A particle in a polyomino of 13 squares

· · A · · ·
B C D E · ·
F G H I J K
· L M · · ·

A to M are unit squares. Bound the lowest eigenvalue λ of the continuum −∇² in the lettered region, with ψ = 0 on its walls. Then bound the probabilities of some well-occupied squares.

Bounds, including those on probabilities, are rounded outwards (lower ones down, upper ones up). Gaps and the probabilities' ranges come from the printed bounds.

Enlarging the region lowers λ, so the enclosing 6×4 box gives λ ≥ π²(1/36 + 1/16) ≥ 0.8910. Rounding it into a disc of the same area 13 also lowers it (Faber–Krahn), so λ ≥ 2.4048²π/13 ≥ 1.397. Along a wall-to-wall chord of length ℓ, the kinetic energy is at least π²/ℓ² per unit probability. Summed over the axis-parallel chords through a point, 1/ℓ² is 1/36 + 1/16 = 13/144 in H; 1/16 + 1/16 = 1/8 in D; 1/36 + 1/9 = 5/36 in G; 1/16 + 1/9 = 25/144 in C; 1/36 + 1/4 = 5/18 in F and I; 1/16 + 1/4 = 5/16 in B, E and M; and no less in A, J, K and L. So λ ≥ 13π²/144 ≥ 0.8910.

The inscribed 4×2 rectangle BCDEFGHI gives λ ≤ 5π²/16 ≤ 3.085. A better trial state mixes the normalized ground states of three rectangles, each extended by zero: u₁ on BCDEFGHI (4×2, level 3.085), u₂ on CDGHLM (2×3, level 3.565) and u₃ on ADHM (1×4, level 10.49). Where they overlap, (∫uᵢuⱼ, ∫∇uᵢ·∇uⱼ) is (0.687, 1.18) for u₁u₂; (0.491, 0.607) for u₁u₃; (0.534, 1.65) for u₂u₃. These are rounded to the safe side, and ψ = 10u₁ + 7u₂ + u₃ has ∫ψ² ≥ 263.476 and ∫|∇ψ|² ≤ 694.115, so λ ≤ 2.635.

Hersch's method gives each shared edge its own number p, and adds p∫ψ² over that edge to the energy on one side and −p∫ψ² on the other, which changes nothing in total. Each square then separates into intervals with these Robin coefficients at their ends (∞ at walls), and λ is at least the lowest square's level. The table gives each interval's two coefficients and its ground state, with rounded constants and coordinates measured within the square, and adds up the exact levels, each rounded down.

square | x ends: ground state | y ends: ground state | level ≥
A | (∞, ∞): sin(πx) | (−2.82, ∞): sinh(2.80(1−y)) | 9.869 − 7.836 = 2.033
B | (∞, −0.83): sin(0.702x) | (−0.42, ∞): sin(1.25(1−y)) | 0.492 + 1.551 = 2.043
C | (0.83, −0.33): sin(0.440x + 0.49) | (−0.3, ∞): sin(1.35(1−y)) | 0.193 + 1.829 = 2.022
D | (0.33, 0.91): cos(1.03x − 0.31) | (−0.26, 2.82): sin(0.977(1−y) + 0.33) | 1.065 + 0.954 = 2.019
E | (−0.91, ∞): sin(0.515(1−x)) | (−0.33, ∞): sin(1.33(1−y)) | 0.265 + 1.761 = 2.026
F | (∞, −1.37): sinh(1.09x) | (∞, 0.42): sin(1.80y) | −1.196 + 3.240 = 2.044
G | (1.37, −0.04): cos(0.931x − 0.97) | (1.12, 0.3): cos(1.08y − 0.81) | 0.866 + 1.159 = 2.025
H | (0.04, 1.16): cos(0.935x − 0.043) | (1.17, 0.26): cos(1.07y − 0.83) | 0.874 + 1.142 = 2.016
I | (−1.16, 2.8): sinh(1.03(1−x) + 0.39) | (∞, 0.33): sin(1.76y) | −1.064 + 3.085 = 2.021
J | (−2.8, 2.82): sinh(2.80(1−x) + 2.8) | (∞, ∞): sin(πy) | −7.840 + 9.869 = 2.029
K | (−2.82, ∞): sinh(2.80(1−x)) | (∞, ∞): sin(πy) | −7.836 + 9.869 = 2.033
L | (∞, −0.04): sin(1.54x) | (∞, −1.12): sinh(0.607y) | 2.386 − 0.369 = 2.017
M | (0.04, ∞): sin(1.60(1−x)) | (∞, −1.17): sinh(0.726y) | 2.546 − 0.528 = 2.018

Hence λ ≥ 2.016, set by H. Subdividing tightens this. Each row below uses the optimal p on its grid for the lower bound, and Rayleigh–Ritz with piecewise biquadratic functions for the upper one. Graded parts grow as 1:3:5:… from both ends.

parts per side | numbers p | functions | lower | upper | gap/upper | time
1 | 16 | 33 | 2.022 | 2.221 | 9.0% | 6 ms
2 equal | 84 | 169 | 2.084 | 2.198 | 5.2% | 10 ms
4 equal | 376 | 753 | 2.132 | 2.188 | 2.6% | 30 ms
8 equal | 1584 | 3169 | 2.159 | 2.184 | 1.1% | 0.1 s
8 graded | 1584 | 3169 | 2.169 | 2.182 | 0.60% | 0.1 s
16 graded | 6496 | 12993 | 2.1775 | 2.1811 | 0.17% | 0.6 s

The certificate's 2.016 closes 79% of the gap between Faber–Krahn's 1.397 and the upper bound 2.1811.

Add a potential ±v where the ground state has probability P. As a trial state it gives λ(±v) ≤ λ ± vP, so with λ ≤ 2.1811, Hersch's lower bounds on λ(+v) and λ(−v) confine P.

place | v | λ(+v) ≥ | λ(−v) ≥ | proved range of P | best trial state
H | 0.5 | 2.3015 | 2.0372 | 24.0% to 28.8% | 26.4%
G | 0.5 | 2.2904 | 2.0471 | 21.8% to 26.8% | 24.3%
D | 0.5 | 2.2523 | 2.0878 | 14.2% to 18.7% | 16.4%
C | 0.5 | 2.2343 | 2.1093 | 10.6% to 14.4% | 12.5%